The best shape of cluster for the spinless t–V model on the two-leg ladder at n = 1/2

Spinless fermions move on an infinite one-dimensional lattice with sites A and B in each cell. Each cell's bonds, with the far end's cell offset in brackets, are of two types:
  α (legs): A–A(1), B–B(1)
  β (rungs): A–B
Each site has three bonds.

  H = Σ_bonds [−t T_ij + V q_i q_j],

with T_ij = c†_i c_j + h.c. and q_i = n_i − ½. Here t = 1 and V = 2. There are n = 1/2 fermions per site, or 1 per cell, and e is the ground-state energy per site.

Which of these clusters of six sites gives the highest lower bound on e? Sites are named by position, so B1 is site B of cell 1.
  (a) A0 B0 A1 A2 A3 A4
  (b) A0 A1 B1 B2 B3 B4
  (c) A0 A1 A2 B2 A3 A4
  (d) A0 A1 A2 B2 B3 B4
  (e) A0 B0 A1 A2 B2 A3
  (f) A0 B0 A1 A2 B2 B3
  (g) A0 A1 B1 A2 B2 A3
  (h) A0 A1 B1 A2 B2 B3
  (i) A0 B0 A1 B1 A2 B2

Bounds are rounded outwards (lower ones down, upper ones up), and a tiny safety margin can shift even round values. Gaps come from the printed numbers.

Averaging a ground state over the lattice's symmetries keeps its energy and gives equivalent terms equal means. All sites are equivalent. So if a cluster operator h has the same total coefficient, for each type of term, as one cell of H, then 2e = ⟨h⟩, which is at least the lowest level λ of h over all sectors of particle number. Particle–hole symmetry makes a chemical potential unnecessary. A cluster's means refer to the lowest state of h, or to a mixture if there are several. A cell has two α bonds and one β bond, so with the sites numbered as listed, equal weights are:
cluster | bonds | shape | weight of a bond (α, β) | of a site
(a) | α 13 34 45 56, β 12 | path | 1/2, 1 | 1/3
(b) | α 12 34 45 56, β 23 | path | 1/2, 1 | 1/3
(c) | α 12 23 35 56, β 34 | tree | 1/2, 1 | 1/3
(d) | α 12 23 45 56, β 34 | path | 1/2, 1 | 1/3
(e) | α 13 34 46, β 12 45 | tree | 2/3, 1/2 | 1/3
(f) | α 13 34 56, β 12 45 | path | 2/3, 1/2 | 1/3
(g) | α 12 24 35 46, β 23 45 | 4-ring, two dangling sites | 1/2, 1/2 | 1/3
(h) | α 12 24 35 56, β 23 45 | 4-ring, two dangling sites | 1/2, 1/2 | 1/3
(i) | α 13 24 35 46, β 12 34 56 | two 4-rings | 1/2, 1/3 | 1/3

Upper bounds come from trial states. Uncorrelated sites, filled at random, have energy 0. A Hartree–Fock state in a doubled cell (densities that differ by up to 0.78 on equivalent sites) gives e ≤ −1.0532. A matrix-product state of bond dimension 16 gives e ≤ −1.0581. A gap is the distance from a lower bound to −1.0581, relative to the energy 1.0581 gained over the uncorrelated sites.

N lists the particle numbers in one optimal mixture, with uncertified probabilities.
cluster | equal weights | optimized weights | gap | N | seconds
(a) | −1.5964 | −1.4316 | 35% | 2 (0.045), 3 (0.909), 4 (0.046) | 0.1
(b) | −1.4553 | −1.4014 | 32% | 3 | <0.1
(c) | −1.5720 | −1.2321 | 16% | 1 (0.06), 3 (0.88), 5 (0.06) | <0.1
(d) | −1.5756 | −1.4014 | 32% | 3 | <0.1
(e) | −1.3011 | −1.2332 | 17% | 1 (0.005), 2 (0.467), 3 (0.056), 4 (0.467), 5 (0.005) | 0.1
(f) | −1.5127 | −1.4014 | 32% | 3 | 0.1
(g) | −1.2939 | −1.1841 | 12% | 3 | 0.1
(h) | −1.1817 | −1.1573 | 9.4% | 2 (0.48), 3 (0.04), 4 (0.48) | <0.1
(i) | −1.2580 | −1.1805 | 12% | 3 | <0.1

Cluster (h) is best either way. More bonds do not settle it: (i) has 7, against 6 in (h). Reweighting helps (c) most, by 0.3399.

The weights of (a) round to
  h = −1.17 T_13 − 0.53 T_34 − 0.3 T_45 − T_12 + 2.35 q_1 q_3 + 1.05 q_3 q_4 + 0.6 q_4 q_5 + 2 q_1 q_2.
With 0, 1, 2, … fermions the lowest levels are about 1.50, −1.93, −2.863, −2.863, −2.863, −1.93, 1.50. The proved minimum gives e ≥ −2.8631/2 ≥ −1.4316.

The weights of (i) round to
  h = −2(T_13 + T_24 + T_35 + T_46)/4 − 0.37(T_12 + T_56)/2 − 0.63 T_34 + 4(q_1 q_3 + q_2 q_4 + q_3 q_5 + q_4 q_6)/4 − 0.47(q_1 q_2 + q_5 q_6)/2 + 2.47 q_3 q_4.
The levels are about 1.50, −1.57, −2.17, −2.361, −2.17, −1.57, 1.50. The proved minimum gives e ≥ −2.3609/2 ≥ −1.1805.

For (h), h is the sum over rows of the coefficient times the average of the operators.
operators | equal share | mean at equal shares (uncertified) | optimized coefficient, rounded
T_ij on α bonds, total −2:
  T_12, T_56 | 1/2 | 0.61 | −1.22
  T_24, T_35 | 1/2 | 0.37 | −0.78
q_i q_j on α bonds, total 4:
  q_1 q_2, q_5 q_6 | 1/2 | −0.20 | −0.51
  q_2 q_4, q_3 q_5 | 1/2 | −0.15 | 4.51
The terms that leave no choice add −(T_23 + T_45)/2 + 2(q_2 q_3 + q_4 q_5)/2.
The levels are about 1.50, −1.02, −2.315, −2.314, −2.315, −1.02, 1.50. The proved minimum gives e ≥ −2.3146/2 = −1.1573. Equal weights let ⟨T_12⟩ exceed ⟨T_24⟩ by 0.24, and the optimum brings both to about 0.53.

The gap 0.0992 of (h) splits among the terms of H by the difference of their uncertified means:
term | coefficient per site | mean in the bound | in the best trial state | part of the gap
T_ij on α bonds | −1 | 0.5306 | 0.3785 | 0.152
T_ij on β bonds | −0.5 | 0.2498 | 0.2985 | −0.024
q_i q_j on α bonds | 2 | −0.1825 | −0.1805 | 0.004
q_i q_j on β bonds | 1 | −0.1367 | −0.1694 | −0.033

Two shapes can share H, each adding its own λ. Pairing (h) with (a), (b), (c), (d), (e), (f), (g) or (i) gains nothing at this precision.

Result: −1.1573 ≤ e ≤ −1.0581, a gap of 9.4%. The lower bound comes from cluster (h), as worked above.

With V set to zero, the optimized bounds become (a) −1.0180, (b) −1.0001, (c) −0.8661, (d) −1.0001, (e) −0.8661, (f) −1.0001, (g) −0.8334, (h) −0.7906 and (i) −0.8334, so the lead is unchanged.